The Neumann gap of a polyomino of 15 squares

· A B · · · ·
· · C D · · ·
· · E · · · ·
· · F · · · ·
· G H I J · ·
K L · · M N O

With ∂ψ/∂n = 0 on the boundary of these 15 unit squares, the continuum −∇² has λ₁ = 0. Bound λ₂. Where does the comparison with a graph lose?

Bounds are rounded outwards (lower ones down, upper ones up). Widths come from the printed bounds.

Let m be the mean of ψ on a square. Over adjacent pairs, Σ(m − m′)² ≤ ∫|∇ψ|², and the variance within the squares is at most ∫|∇ψ|²/π². Adding the variances between and within them gives 1/λ₂ ≤ 1/a + 1/π², where a is the gap of the squares' graph Laplacian.

The graph is a tree. Join every pair of squares by its path. By Cauchy–Schwarz, 15/a is at most the largest total length of the paths through one link.

link | smaller side | sizes | each side's summed distances to it | total length
FH | ABCDEF | 6, 9 | 13, 21 | 6×9 + 9×13 + 6×21 = 297
EF | ABCDE | 5, 10 | 8, 30 | 5×10 + 10×8 + 5×30 = 280
HI | IJMNO | 5, 10 | 10, 25 | 5×10 + 10×10 + 5×25 = 275
IJ | JMNO | 4, 11 | 6, 35 | 4×11 + 11×6 + 4×35 = 250
CE | ABCD | 4, 11 | 4, 40 | 4×11 + 11×4 + 4×40 = 248
JM | MNO | 3, 12 | 3, 46 | 3×12 + 12×3 + 3×46 = 210
GH | GKL | 3, 12 | 3, 34 | 3×12 + 12×3 + 3×34 = 174
MN | NO | 2, 13 | 1, 58 | 2×13 + 13×1 + 2×58 = 155
BC | AB | 2, 13 | 1, 52 | 2×13 + 13×1 + 2×52 = 143
GL | KL | 2, 13 | 1, 46 | 2×13 + 13×1 + 2×46 = 131
NO | O | 1, 14 | 0, 71 | 14 + 71 = 85
AB | A | 1, 14 | 0, 65 | 14 + 65 = 79
KL | K | 1, 14 | 0, 59 | 14 + 59 = 73
CD | D | 1, 14 | 0, 54 | 14 + 54 = 68

So a ≥ 5/99 and λ₂ ≥ 0.0502. The Laplacian has the diagonal (1, 2, 3, 1, 2, 2, 2, 3, 2, 2, 1, 2, 2, 2, 1). With 0.0729 taken off it, the pivots are 0.927, 0.848, 1.75, 0.355, 0.434, −0.376, 1.93, 5.07, 1.73, 1.35, 0.927, 0.268, 1.18, 1.08, 3.1×10⁻⁵. Only F's is negative, so a > 0.0729 and λ₂ ≥ 0.0723. From above, try a bilinear ψ with these corner values:

  ·  20  19  19   ·   ·   ·   ·
  ·  20  18  17  16   ·   ·   ·
  ·   ·  13  14  17   ·   ·   ·
  ·   ·   6   6   ·   ·   ·   ·
  ·  −3  −1  −3 −10 −13   ·   ·
 −3  −3  −3  −6 −12 −15 −18 −19
 −3  −3  −3   · −15 −16 −18 −19

Summed from A to O, ∫|∇ψ|² = (16 + 16 + 100 + 28 + 340 + 394 + 16 + 76 + 292 + 78 + 0 + 0 + 52 + 40 + 6)/6 = 727/3, ∫ψ² = (13348 + 11998 + 8698 + 9226 + 3592 + 340 + 232 + 418 + 2308 + 5664 + 324 + 324 + 7594 + 10120 + 12324)/36 = 43255/18 and ∫ψ = −1. Without its mean, ψ gives λ₂ ≤ 0.101. On triangles of diameter h, Crouzeix–Raviart elements with Liu's correction, and conforming linear ones, give these lower and upper bounds:

h | edges | lower | upper | width/upper | time
1 | 106 | 0.081 | 0.101 | 20% | 7 ms
1/2 | 392 | 0.0860 | 0.0940 | 8.5% | 10 ms
1/4 | 1504 | 0.0882 | 0.0914 | 3.5% | 20 ms
1/8 | 5888 | 0.0891 | 0.0904 | 1.4% | 0.2 s (also bounding λ₃ to λ₆)

Test each step on an accurate normalized trial state, of energy 0.08972 (uncertified). Its Σ(m − m′)² is 0.0745, which is 83% of that energy. Its means carry 99.3% of the norm, and their Rayleigh quotient on the graph is 0.0750, against a ≈ 0.0729. The largest jumps in m are 0.14 at EF, 0.11 at CE, 0.11 at FH and 0.098 at HI.